Moment bounds for a linear trimer of e_g ions with seven electrons

The cluster has six orbitals and seven electrons, with model parameters in eV:
- ions A, B and C: orbitals z² and x²−y² at ε = 0, with x²−y² raised by 0.5; U = 1.5, J = 0.3
Each atom has Σ εᵢnᵢ + U Σ nᵢ↑nᵢ↓, plus Kanamori's (U − 5J/2)nᵢnⱼ − 2J Sᵢ·Sⱼ + J(c†ᵢ↑c†ᵢ↓cⱼ↓cⱼ↑ + h.c.) for each pair of its orbitals. The hopping −t Σσ (c†ᵢσ cⱼσ + h.c.) has t = 0.6 for A(z²)–B(z²) and B(z²)–C(z²); t = 0.15 for A(x²−y²)–B(x²−y²) and B(x²−y²)–C(x²−y²).

E(S) is this finite model's lowest energy with total spin S, measured from 5.7 eV, the rounded minimum without hopping. Do high-degree operators on single atoms or bilinears between atoms give the better lower bound?

Bounds are rounded outwards (lower ones down, upper ones up). Gaps and percentages come from the printed numbers, and those marked ≤ are rounded up.

Writing n(s) for n electrons with spin s, the interacting atoms have these lowest energies at and near their fillings:
- A, B and C: 1(1/2) at 0; 2(0) at 1.417; 2(1) at 1.1; 3(1/2) at 3.5; 4(0) at 7

Without hopping, a lowest state has 2(1) on A, 2(1) on B and 3(1/2) on C, at 1.1 + 1.1 + 3.5. With it, numerical eigenvectors give E(1/2) ≤ −1.2126, E(3/2) ≤ −1.1154 and E(5/2) ≤ −0.8485. For certified lower bounds we minimize ⟨H⟩ over symmetric moments that make ⟨X†Y⟩ positive semidefinite for X and Y in one list for the whole cluster, in a state annihilated by Σnᵢ − 7, by the total Sᶻ − S and S⁺, and by operators that lead to an impossible sector. The list always has 1, c, c† and the bilinears within each atom.

One route adds the bilinears between atoms, which gives the D, Q and G conditions. The other makes each interacting atom's density matrix positive, and adds the spin-½ parts of its cubic operators c†cc and quintic ones c†c†ccc, with adjoints, in which just one orbital, a hopping one, appears an odd number of times. For example, with A's orbitals numbered in order, the commutator of c₁↑ with that atom's energy is 1.5n₁↓c₁↑ + 0.6n₂↑c₁↑ + 0.9n₂↓c₁↑ − 0.3S⁻₂c₁↓ + 0.3c†₁↓c₂↓c₂↑. Spin dressing adds Sᶻc↑ + S⁻c↓, with an ion's spin and another atom's hopping electron.

constraints | moments for each S | seconds | E(1/2) ≥ | E(3/2) ≥ | E(5/2) ≥ | gap/|E(1/2)|
atomic density matrices | 114, 114, 114 | 0.3 | −2.122 | −1.553 | −0.8486 | 75%
those + cubic | 266, 266, 266 | 0.7 | −1.3073 | −1.1974 | −0.8486 | 7.8%
those + cubic + quintic | 610, 610, 610 | 1.3 | −1.2919 | −1.1856 | −0.8486 | 6.5%
DQG | 274, 274, 274 | 0.6 | −1.2949 | −1.1157 | −0.8486 | 6.8%
DQG + atomic density matrices | 284, 284, 284 | 1 | −1.2949 | −1.1156 | −0.8486 | 6.8%
both routes | 732, 732, 732 | 2.8 | −1.2542 | −1.1155 | −0.8486 | 3.4%
both + spin dressing | 930, 930, 930 | 5.7 | −1.2305 | −1.1155 | −0.8486 | 1.5%

For the doublet, which hopping takes down to −1.21 eV, the two routes do about equally well. The trial states put the quartet 97.2 meV above the doublet, and the table proves at least 97.1 meV. These are some uncertified optimal moments for S = 1/2, each rounded on its own, where a hop is Σσ (c†c + h.c.).

mean of | first row | with cubic | DQG | last row | trial state, symmetrized
electrons in A(z²) | 1.500 | 1.351 | 1.370 | 1.389 | 1.395
electrons in A(x²−y²) | 1.000 | 0.998 | 1.004 | 0.994 | 0.993
electrons in B(z²) | 1.000 | 1.270 | 1.212 | 1.213 | 1.209
electrons in B(x²−y²) | 1.000 | 1.032 | 1.040 | 1.022 | 1.015
spin squared on A | 1.375 | 1.417 | 1.392 | 1.338 | 1.329
spin squared on B | 2.000 | 1.320 | 1.353 | 1.297 | 1.302
hop A(z²)–B(z²) | 1.414 | 1.168 | 1.194 | 1.212 | 1.223
hop A(x²−y²)–B(x²−y²) | 1.414 | 0.744 | 0.570 | 0.630 | 0.581
spin product of A and B | −1.000 | −0.651 | −0.683 | −0.730 | −0.791

Scaling every hopping changes the comparison as follows, leaving out S = 5/2 (within 1 meV throughout).

S | factor | E(S) ≤ | with cubic | gap | DQG | gap
1/2 | 0.25 | −0.2166 | −0.2724 | 26% | −0.2786 | 29%
1/2 | 0.5 | −0.4926 | −0.5811 | 18% | −0.5699 | 16%
1/2 | 2 | −3.0222 | −3.133 | 3.7% | −3.0776 | 1.8%
1/2 | 4 | −7.0253 | −7.154 | 1.8% | −7.0571 | 0.45%
3/2 | 0.25 | −0.2170 | −0.2653 | 22% | −0.2280 | 5.1%
3/2 | 0.5 | −0.4737 | −0.5534 | 17% | −0.4773 | 0.76%
3/2 | 2 | −2.67052 | −2.7395 | 2.6% | −2.67054 | ≤0.01%
3/2 | 4 | −6.11023 | −6.1712 | 1.0% | −6.11081 | ≤0.01%